The hyperfine ground state of a quantum dot with 202 nuclei

A spin 1/2, S₁, has H = Σ A S₁·I (model values, MHz) with 4 × ⁷¹Ga (I = 3/2, A = 30), 24 × ⁷¹Ga (I = 3/2, A = 15), 24 × ¹¹⁵In (I = 9/2, A = 5), 50 × ¹¹⁵In (I = 9/2, A = 4) and 100 × ¹¹⁵In (I = 9/2, A = 2). Bound the lowest energy E₀.

Bounds are rounded outwards (lower ones down, upper ones up), term by term in the sums for δ. Errors come from the printed bounds.

E₀ is at least the sum of the minima of H's parts, and for spins a ≤ b a dot product lies between −a(b+1) and ab. Nucleus by nucleus, E₀ ≥ −4×30×(1/2)×(3/2 + 1) − 24×15×(1/2)×(3/2 + 1) − 24×5×(1/2)×(9/2 + 1) − 50×4×(1/2)×(9/2 + 1) − 100×2×(1/2)×(9/2 + 1) = −2030.

Call the groups' total spins S₂ to S₆. A star of bonds has no sign problem, so by Perron–Frobenius the ground state has each at its largest size, K = 4×3/2 = 6 for S₂, 24×3/2 = 36 for S₃, 24×9/2 = 108 for S₄, 50×9/2 = 225 for S₅ and 100×9/2 = 450 for S₆. Lieb–Mattis gives its total spin, S = |6 + 36 + 108 + 225 + 450 − 1/2| = 1649/2. The collinear state gives E₀ ≤ −(1/2)×(30×6 + 15×36 + 5×108 + 4×225 + 2×450) = −1530, and group by group E₀ ≥ −30×(1/2)×(6 + 1) − 15×(1/2)×(36 + 1) − 5×(1/2)×(108 + 1) − 4×(1/2)×(225 + 1) − 2×(1/2)×(450 + 1) = −1558.

Slice the couplings into nested layers, each with one coupling to a sum of spins S(…):
  15 S₁·S₂ ≥ −15×(1/2)×(6 + 1) = −52.5
  10 S₁·S(2,3) ≥ −10×(1/2)×(42 + 1) = −215
  S₁·S(2,3,4) ≥ −1×(1/2)×(150 + 1) = −75.5
  2 S₁·S(2,3,4,5) ≥ −2×(1/2)×(375 + 1) = −376
  2 S₁·S(2…6) ≥ −2×(1/2)×(825 + 1) = −826
So E₀ ≥ −1545.

For spin 1/2 and A > 0 the ground state has every group up and the central spin down, mixed with single flip-flops. Its energy is −ΣAK/2 − δ, where the secular equation reads δ = Σ A²K/(2ΣAK + 2δ − A). Here 2ΣAK = 6120 and A²K = 30²×6 = 5400, 15²×36 = 8100, 5²×108 = 2700, 4²×225 = 3600, 2²×450 = 1800. The right side falls with δ, so upper and lower bounds alternate, starting from half the largest A:
  δ ≤ 15 gives δ ≥ 5400/6120 + 8100/6135 + 2700/6145 + 3600/6146 + 1800/6148 ≥ 0.882 + 1.32 + 0.439 + 0.585 + 0.292 = 3.518
  δ ≥ 3.518 gives δ ≤ 5400/6097.036 + 8100/6112.036 + 2700/6122.036 + 3600/6123.036 + 1800/6125.036 ≤ 0.886 + 1.326 + 0.442 + 0.588 + 0.294 = 3.536
So E₀ ≥ −(6120/4 + 3.536) = −1533.536, and E₀ ≤ −1533.518.

From above, couple spins of sizes a and b to c (a ⊗ b → c), step by step. In a coupled state Sᵢ acts as gᵢS(X) (projection theorem), with g = 1 at first. Joining X to Y adds the energy G times the product S(X)·S(Y), where G = Σ A gᵢgⱼ over the bonds between them:
  Align S(2…6) to 825: g = 2/275 for spin 6, 12/275 for spin 36, 36/275 for spin 108, 3/11 for spin 225 and 6/11 for spin 450.
  S₁ with S(2…6), 1/2 ⊗ 825 → 1649/2: product (680624.75 − 0.75 − 681450)/2 = −413, G = 30×(2/275) + 15×(12/275) + 5×(36/275) + 4×(3/11) + 2×(6/11) = 204/55, energy −84252/55.
So E₀ ≤ −84252/55, with S = 1649/2.

Diagonalizing 6 states certifies −1533.5338 ≤ E₀ ≤ −1533.5337 MHz. Measured from the upper end, and relative to the 3.5337 that it gains below the collinear state, the errors are 14049% for nuclei, 692% for groups, 324% for layers, 0.065% for δ's lower bound on E₀ and 48% for the coupled state. At total Sᶻ = 1649/2, ⟨Sᶻ⟩ ≈ −0.499 for S₁, 6.000 for S₂, 36.000 for S₃, 108.000 for S₄, 225.000 for S₅ and 450.000 for S₆, which add up to it apart from rounding.